Solvable potentials from below for a quartic potential in three dimensions

A particle in three dimensions has H = −∇² + V with V = r⁴/2 + r²/4 − r/4 (ħ²/2m = 1). E₀ < E₁ < … are its levels with angular momentum ℓ = 2. Bound the first levels from below, each by its own solvable potential, and enclose the spacing E₁ − E₀.

Bounds are rounded outwards (lower ones down, upper ones up). Percentages and bounds on E₁ − E₀ come from the rounded numbers as printed.

Writing ψ = r²Yf(r), with Y a spherical harmonic, makes f a radial function in 7 dimensions, with ∇²f = f″ + 6f′/r and weight r⁶.

By the min–max principle, V ≥ V₀ + C everywhere puts each level at least C above the matching level of V₀. The best V₀ can differ for each n.

Level n = 0. The harmonic potential V₀ = 9r²/4 has levels eₙ = (3/2)(4n + 7). Since
  V − V₀ + 12/5 = r⁴/2 − 2r² − r/4 + 12/5 = (r − 3/2)²(r²/2 + 3r/2 + 19/72) + (10/9)(r − 51/40)² ≥ 0
min–max gives E₀ ≥ 21/2 − 12/5 = 81/10.

Level n = 1. The harmonic potential V₀ = 25r²/9 has levels eₙ = (5/3)(4n + 7). Since
  V − V₀ + 18/5 = r⁴/2 − 91r²/36 − r/4 + 18/5 = (1/2)(r² − 13/5)² + (13/180)(r − 45/26)² + 19/5200 ≥ 0
min–max gives E₁ ≥ 55/3 − 18/5 = 221/15.

Level n = 2. The harmonic potential V₀ = 4r² has levels eₙ = 2(4n + 7). Since
  V − V₀ + 38/5 = r⁴/2 − 15r²/4 − r/4 + 38/5 = r(r − 2)²(r/2 + 2) + (9/4)(r − 11/6)² + 3/80 ≥ 0
min–max gives E₂ ≥ 30 − 38/5 = 112/5.

Upper bounds. The eigenvalues of H on any two-dimensional subspace, its Ritz values, lie above E₀ and E₁ in turn. Take φ = r⁵ e^(−6r) and the orthogonal χ = (r − 17/12)φ. Matrix elements are taken as (g, Hh) = ∫(g′h′ + Vgh). Averaging over the normalized φ², ⟨rⁿ⁺¹⟩/⟨rⁿ⟩ = (n + 17)/12, so ⟨1/r²⟩ = 3/5, ⟨1/r⟩ = 3/4, ⟨r⟩ = 17/12, ⟨r²⟩ = 17/8, ⟨r³⟩ = 323/96, ⟨r⁴⟩ = 1615/288, ⟨r⁵⟩ = 11305/1152 and ⟨r⁶⟩ = 124355/6912. Then
  (φ, Hφ) = ⟨r⁴/2 + r²/4 − r/4 + 36 − 60/r + 25/r²⟩ = 1615/576 + 17/32 − 17/48 + 36 − 45 + 15 = 5173/576
  (φ, Hχ) = ⟨r⁵/2 − 17r⁴/24 + r³/4 − 29r²/48 + 1745r/48 − 117 + 115/r − 425/(12r²)⟩ = 11305/2304 − 27455/6912 + 323/384 − 493/384 + 29665/576 − 117 + 345/4 − 85/4 = −11/1728
  (χ, Hχ) = ⟨r⁶/2 − 17r⁵/12 + 361r⁴/288 − 23r³/24 + 21433r²/576 − 100513r/576 + 1181/4 − 2465/(12r) + 7225/(144r²)⟩ = 124355/13824 − 192185/13824 + 583015/82944 − 7429/2304 + 364361/4608 − 1708721/6912 + 1181/4 − 2465/16 + 1445/48 = 170053/82944
  ‖χ‖² = ⟨r² − 17r/6 + 289/144⟩ = 17/8 − 289/72 + 289/144 = 17/144
The Ritz values solve (E − 5173/576)(E − 170053/9792) = 121/352512, so E₀ ≤ 14333/1088 − √((1283/306)² + 121/352512) < 8.99 and E₁ ≤ 14333/1088 + √((1283/306)² + 121/352512) < 17.37.

So 8.10 ≤ E₀ ≤ 8.99 and 14.73 ≤ E₁ ≤ 17.37, which gives 5.74 ≤ E₁ − E₀ ≤ 9.27. Numerically (not certified) the levels are 8.784, 16.683 and 25.503, so the lower bounds 8.10, 14.73 and 22.40 miss by 8.7%, 25% and 39% of the first spacing.